Casimir bounds for a Heisenberg magnet on a graph of twelve sites and 13 bonds

Site i has spin sᵢ and spin vector Sᵢ (ħ = 1). Enclose the lowest eigenvalue E₀ of
  (a) H = S₁·S₂ + S₁·S₃ + S₂·S₄ + S₃·S₅ + S₄·S₆ + S₅·S₆ + S₅·S₇ + S₆·S₈ + S₇·S₉ + S₈·S₁₀ + S₉·S₁₀ + S₁₀·S₁₁ + S₁₁·S₁₂, with all spins 1
  (b) H = 2S₁·S₂ + 3S₁·S₃ + 3S₂·S₄ + S₃·S₅ + 3S₄·S₆ + 2S₅·S₆ + S₅·S₇ + 3S₆·S₈ + 3S₇·S₉ + 2S₈·S₁₀ + 3S₉·S₁₀ + 2S₁₀·S₁₁ + S₁₁·S₁₂, with spin 3/2 on site 1; 2 on sites 2, 6 and 11; 1 on sites 3, 4, 5, 7, 8, 9, 10 and 12
  (c) H = 4S₁·S₂ + 5S₁·S₃ + 4S₂·S₄ + S₃·S₅ + 5S₄·S₆ + S₅·S₆ + S₅·S₇ + 4S₆·S₈ + S₇·S₉ + 5S₈·S₁₀ + 4S₉·S₁₀ + 4S₁₀·S₁₁ + 4S₁₁·S₁₂, with spin 3/2 on sites 1, 3, 4, 5, 7 and 12; 1/2 on sites 2, 6, 8, 9, 10 and 11

Bounds are rounded outwards (lower ones down, upper ones up). Percentages come from the rounded numbers as printed.

(a) Giving each term its own lowest eigenvalue, E₀ ≥ −26. Larger blocks can do better, and the addition of angular momenta solves some of them.

If the spins of two groups of sites add up to p ≥ q, the scalar product of their spin vectors is at least −q(p + 1). Allowing stars (a site with some of its neighbours), write H as the sum of the left sides in
  S₁₁·S₁₂ ≥ −1·2 = −2
  S₂·(S₁ + S₄) ≥ −1·3 = −3
  S₃·(S₁ + S₅) ≥ −3
  S₆·(S₄ + S₅ + S₈) ≥ −1·4 = −4
  S₇·(S₅ + S₉) ≥ −3
  S₁₀·(S₈ + S₉ + S₁₁) ≥ −4
So E₀ ≥ −19.

For an upper bound, take the state with
  S₂ + S₃ + S₆ (spin 3) and S₁ + S₄ + S₅ + S₈ (spin 4) coupled to spin 1 up, with scalar product −15 and ⟨S₁ᶻ⟩ = ⟨S₄ᶻ⟩ = ⟨S₅ᶻ⟩ = ⟨S₈ᶻ⟩ = 5/8, ⟨S₂ᶻ⟩ = ⟨S₃ᶻ⟩ = ⟨S₆ᶻ⟩ = −1/2
  S₉ and S₇ + S₁₀ (spin 2) coupled to spin 1 down, with scalar product −3 and ⟨S₇ᶻ⟩ = ⟨S₁₀ᶻ⟩ = −3/4, ⟨S₉ᶻ⟩ = 1/2
  the singlet S₁₁·S₁₂ = −2
In a group of sites at its largest spin p, Sᵢ acts as sᵢ/p times the group's spin, and an inner bond gives sᵢsⱼ. The moments follow from a rule: if spins p and q are coupled to total spin S with Sᶻ = S, the first has the mean z component [S(S+1) + p(p+1) − q(q+1)]/(2S + 2). A bond between separate factors of the state gives ⟨Sᵢᶻ⟩⟨Sⱼᶻ⟩. This gives ⟨H⟩ = −5/4 − 5/4 − 5/4 − 5/4 − 5/4 − 5/4 + (5/8)·(−3/4) − 5/4 − 3/2 + (5/8)·(−3/4) − 3/2 − 2 = −235/16 = −14.6875.

Hence −19 ≤ E₀ ≤ −14.6875, a gap of 29% of the trial energy's depth below the spectrum's mean (at 0).

(b) Term by term, E₀ ≥ −157/2.

Allowing stars, write H as the sum of the left sides in
  2S₂·S₄ ≥ −2·1·3 = −6
  2S₁·(S₂ + S₃) ≥ −2·(3/2)·4 = −12
  S₃·(S₁ + S₅) ≥ −1·(7/2) = −7/2
  S₄·(S₂ + S₆) ≥ −1·5 = −5
  2S₆·(S₄ + S₅ + S₈) ≥ −2·2·4 = −16
  S₇·(S₅ + S₉) ≥ −3
  S₈·(S₆ + S₁₀) ≥ −4
  2S₉·(S₇ + S₁₀) ≥ −6
  S₁₀·(S₈ + S₉ + S₁₁) ≥ −5
  S₁₁·(S₁₀ + S₁₂) ≥ −2·3 = −6
The shared terms add up: 2 + 1 = 3 for S₂·S₄, S₁·S₃, S₆·S₈, S₉·S₁₀; 1 + 2 = 3 for S₄·S₆, S₇·S₉; 1 + 1 = 2 for S₈·S₁₀, S₁₀·S₁₁. So E₀ ≥ −133/2 = −66.5.

For an upper bound, take the state with
  S₁ and S₂ + S₃ (spin 3) coupled to spin 3/2 up, with scalar product −6 and ⟨S₁ᶻ⟩ = −9/10, ⟨S₂ᶻ⟩ = 8/5, ⟨S₃ᶻ⟩ = 4/5
  S₄ + S₅ + S₈ (spin 3) and S₆ coupled to spin 1 down, with scalar product −8 and ⟨S₄ᶻ⟩ = ⟨S₅ᶻ⟩ = ⟨S₈ᶻ⟩ = −2/3, ⟨S₆ᶻ⟩ = 1
  S₉ + S₁₁ (spin 3) and S₇ + S₁₀ + S₁₂ (spin 3) coupled to spin 0, with scalar product −12
This gives ⟨H⟩ = 2·(−4) + 3·(−2) + 3·(8/5)·(−2/3) + (4/5)·(−2/3) + 3·(−8/3) + 2·(−8/3) + 3·(−8/3) + 3·(−4/3) + 3·(−4/3) + 2·(−8/3) − 8/3 = −826/15 ≤ −55.0666.

Hence −66.5 ≤ E₀ ≤ −55.0666, a gap of 21% of the trial energy's depth below the spectrum's mean (at 0).

(c) Term by term, E₀ ≥ −251/4.

Allowing stars, write H as the sum of the left sides in
  2S₂·S₄ ≥ −2·(1/2)·(5/2) = −5/2
  4S₁₁·S₁₂ ≥ −4·(1/2)·(5/2) = −5
  4S₁·(S₂ + S₃) ≥ −4·(3/2)·3 = −18
  S₃·(S₁ + S₅) ≥ −(3/2)·4 = −6
  2S₄·(S₂ + S₆) ≥ −2·1·(5/2) = −5
  2S₆·(S₄ + S₈) ≥ −2·(1/2)·3 = −3
  S₆·(S₄ + S₅ + S₈) ≥ −(1/2)·(9/2) = −9/4
  S₇·(S₅ + S₉) ≥ −(3/2)·3 = −9/2
  S₈·(S₆ + S₁₀) ≥ −(1/2)·2 = −1
  4S₁₀·(S₈ + S₉ + S₁₁) ≥ −5
Here 2 + 2 = 4 for S₂·S₄; 4 + 1 = 5 for S₁·S₃; 2 + 2 + 1 = 5 for S₄·S₆; 2 + 1 + 1 = 4 for S₆·S₈; 1 + 4 = 5 for S₈·S₁₀. So E₀ ≥ −209/4 = −52.25.

For an upper bound, take the state with
  S₁₂ and S₁₁ coupled to spin 1 down, with scalar product −5/4 and ⟨S₁₁ᶻ⟩ = 1/4, ⟨S₁₂ᶻ⟩ = −5/4
  S₄ and S₂ + S₆ (spin 1) coupled to spin 1/2 up, with scalar product −5/2 and ⟨S₂ᶻ⟩ = ⟨S₆ᶻ⟩ = −1/6, ⟨S₄ᶻ⟩ = 5/6
  S₈ + S₉ (spin 1) and S₁₀ coupled to spin 1/2 up, with scalar product −1 and ⟨S₈ᶻ⟩ = ⟨S₉ᶻ⟩ = 1/3, ⟨S₁₀ᶻ⟩ = −1/6
  the singlets S₁·S₃ = S₅·S₇ = −15/4
This gives ⟨H⟩ = 5·(−15/4) + 4·(−5/4) + 5·(−5/4) − 15/4 + 4·(−1/6)·(1/3) + 5·(−1/2) + 4·(−1/2) + 4·(−1/6)·(1/4) + 4·(−5/4) = −1571/36 ≤ −43.6388.

Hence −52.25 ≤ E₀ ≤ −43.6388, a gap of 20% of the trial energy's depth below the spectrum's mean (at 0).